Order of two Bloch levels at Γ in a rhombohedral lattice with space group R3̄m

A particle in the infinite continuum has H = −∇² + V, with

V = 0.4 C₁ + 0.2 C₂
C₁ = cos 3z
C₂ = cos(x − 2z) + cos(y + 2z) + cos(x − y + 2z)

The coordinates are the phases bᵢ·r of the conventional cell's reciprocal basis, so ∇² = ∂x² + ∂x∂y + ∂y² + 0.1∂z², with energies in units of ħ²b₁²/2m. Reciprocal vectors G = (h, j, l) have integer entries with j + l − h divisible by 3, and |G|² = h² + hj + j² + 0.1l².

At Bloch vector k = (0, 0, 0), sector A is even under (x, y, z) → (−x, −y, −z), and odd under (−x + y, y, z). Sector B is odd under (x, x − y, z) and (−x, −y, −z). Bound their lowest levels, E_A and E_B, and Δ = E_B − E_A.

Bounds are rounded outwards (lower ones down, upper ones up). Percentages, and bounds on Δ for this V, come from the printed numbers.

Term by term V ≥ −(0.4×1 + 0.2×3) = −1, and subdividing the cell proves V ≥ v = −0.81.

Sector A has symmetrized waves of kinetic energy 1.1, 1.4, 2.6, …, of which nine are needed.

function | kinetic energy t | mean square
f₁ = cos(x + z) − cos(x − y − z) | 1.1 | 1
f₂ = cos(x − 2z) − cos(x − y + 2z) | 1.4 | 1
f₃ = cos(x + 4z) − cos(x − y − 4z) | 2.6 | 1
f₄ = cos(x − 2y) − cos(x + y) | 3 | 1
f₅ = cos(x − 5z) − cos(x − y + 5z) | 3.5 | 1
f₆ = sin(2x − y) sin 3z | 3.9 | 1/4
f₇ = cos(x − 2y − 3z) − cos(x + y + 3z) | 3.9 | 1
f₈ = cos(2x − z) − cos(2x − 2y + z) | 4.1 | 1
f₉ = cos(2x − 4z) − cos(2x − 2y + 4z) | 5.6 | 1

C₁f₁ = (1/2) f₂ + (1/2) f₃
C₂f₁ = −(1/2) f₁ − f₆ − (1/2) f₇ + (1/2) f₈
Vf₁ = −0.1 f₁ + 0.2 f₂ + 0.2 f₃ − 0.2 f₆ − 0.1 f₇ + 0.1 f₈
C₁f₂ = (1/2) f₁ + (1/2) f₅
C₂f₂ = −(1/2) f₃ − (1/2) f₄ + (1/2) f₉
Vf₂ = 0.2 f₁ − 0.1 f₃ − 0.1 f₄ + 0.2 f₅ + 0.1 f₉

So f₁ has energy θ = 1.1 − 0.1 = 1, and squared couplings (after normalization) w₂ = 0.2² = 0.04, w₃ = 0.2² = 0.04, w₆ = 0.2²/4 = 0.01, w₇ = 0.1² = 0.01 and w₈ = 0.1² = 0.01. Orthogonal to f₁ and f₂, H ≥ t + v ≥ 2.6 − 0.81 = 1.79. So E = 0.848 is a lower bound if the Schur complement of H − E on f₁ and f₂ is nonnegative. Each other function lowers that by at most the product of its couplings over t + v − E, which leaves [[a, b], [b, c]], with
a = 0.152 − 0.04/0.942 − 0.02/2.242 − 0.01/2.442 ≥ 0.0965
c = 0.552 − 0.01/0.942 − 0.01/1.342 − 0.04/1.842 − 0.01/3.942 ≥ 0.5096
|b| = |0.2 + 0.02/0.942| ≤ 0.2213
As a > 0 and ac ≥ b², E_A ≥ 0.848. From above, f₁ + u f₂ has energy (1 + 0.4 u + 1.4 u²)/(1 + u²), and u = −0.41 gives E_A ≤ 0.918.

Sector B starts at t = 1.1, 1.4, 2.6, …, of which ten are needed.

function | t | mean square
g₁ = sin(y − z) − sin(x − y − z) | 1.1 | 1
g₂ = sin(y + 2z) − sin(x − y + 2z) | 1.4 | 1
g₃ = sin(y − 4z) − sin(x − y − 4z) | 2.6 | 1
g₄ = sin(2x − y) − sin(x + y) | 3 | 1
g₅ = sin(x − 2y) | 3 | 1/2
g₆ = sin(y + 5z) − sin(x − y + 5z) | 3.5 | 1
g₇ = sin(2x − y − 3z) − sin(x + y − 3z) | 3.9 | 1
g₈ = sin(x − 2y) cos 3z | 3.9 | 1/4
g₉ = sin(2y + z) − sin(2x − 2y + z) | 4.1 | 1
g₁₀ = sin(2y + 4z) − sin(2x − 2y + 4z) | 5.6 | 1

C₁g₁ = (1/2) g₂ + (1/2) g₃
C₂g₁ = (1/2) g₁ − (1/2) g₇ − g₈ + (1/2) g₉
Vg₁ = 0.1 g₁ + 0.2 g₂ + 0.2 g₃ − 0.1 g₇ − 0.2 g₈ + 0.1 g₉
C₁g₂ = (1/2) g₁ + (1/2) g₆
C₂g₂ = (1/2) g₃ − (1/2) g₄ − g₅ + (1/2) g₁₀
Vg₂ = 0.2 g₁ + 0.1 g₃ − 0.1 g₄ − 0.2 g₅ + 0.2 g₆ + 0.1 g₁₀

Here θ = 1.1 + 0.1 = 1.2, and w₂ = 0.2² = 0.04, w₃ = 0.2² = 0.04, w₇ = 0.1² = 0.01, w₈ = 0.2²/4 = 0.01 and w₉ = 0.1² = 0.01. Keeping g₁ and g₂, with E = 1.032 below 2.6 − 0.81:
a = 0.168 − 0.04/0.758 − 0.02/2.058 − 0.01/2.258 ≥ 0.101
c = 0.368 − 0.01/0.758 − 0.03/1.158 − 0.04/1.658 − 0.01/3.758 ≥ 0.3021
|b| = |0.2 − 0.02/0.758| ≤ 0.1737
As a > 0 and ac ≥ b², E_B ≥ 1.032. From above, g₁ + u g₂ has energy (1.2 + 0.4 u + 1.4 u²)/(1 + u²), and u = −0.62 gives E_B ≤ 1.077.

So far 0.114 ≤ Δ ≤ 0.229, which already puts A lower. Now let P project on a sector's n functions of least kinetic energy, listed above or not. Ritz's upper bound ignores the rest. Schur's lower bound keeps the couplings to them, but lowers V to −0.81 among them. Aronszajn's lowers W = V + 0.81 ≥ 0 to WP(PWP)⁻¹PW, and also bounds the second level, which Temple's inequality needs.

sector | n | Ritz (upper) | Schur | Aronszajn | Temple | (upper − best lower)/splitting | time
A | 1 | 1.00 | 0.50 | 0.55 | −3.21 | 260% | 4 ms
A | 3 | 0.889 | 0.872 | 0.872 | 0.824 | 9.8% | 4 ms
A | 8 | 0.8795 | 0.8750 | 0.8751 | 0.8585 | 2.5% | 5 ms
A | 19 | 0.875949 | 0.875932 | 0.875932 | 0.875765 | 0.0098% | 5 ms
A | 42 | 0.87593409 | 0.87593394 | 0.87593394 | 0.87593139 | 8.7×10⁻⁵% | 8 ms
B | 1 | 1.20 | 0.52 | 0.57 | no bound | 364% | 4 ms
B | 3 | 1.067 | 1.042 | 1.043 | 0.952 | 14% | 4 ms
B | 9 | 1.0522 | 1.0483 | 1.0484 | 1.0275 | 2.2% | 5 ms
B | 20 | 1.049178 | 1.049136 | 1.049137 | 1.048578 | 0.024% | 5 ms
B | 44 | 1.04914130 | 1.04914108 | 1.04914108 | 1.04913577 | 0.00013% | 8 ms

Hence 0.17320699 ≤ Δ ≤ 0.17320736, and A is lower. Among all the levels at this k (uncertified), E_A is shared by bands 3 and 4 and E_B is shared by bands 7 and 8.

First-order perturbation theory gives Δ = 0.2. Second order gives 1 − 0.04/0.3 − 0.04/1.5 − 0.02/2.8 − 0.01/3 ≈ 0.830 for A, which is provably too low, by about 27% of |Δ|. For B it gives 1.2 − 0.04/0.3 − 0.04/1.5 − 0.02/2.8 − 0.01/3 ≈ 1.030, which is provably too low, by about 11% of |Δ|.

With λV in place of V, second order predicts Δ ≈ 0.2 λ.

λ | predicted | certified Δ
−1 | −0.200 | [−0.180, −0.179]
0.25 | 0.0500 | [0.0491, 0.0492]
0.5 | 0.100 | [0.0943, 0.0944]
1 | 0.200 | [0.173, 0.174]
2 | 0.400 | [0.311, 0.312]
4 | 0.800 | [0.534, 0.535]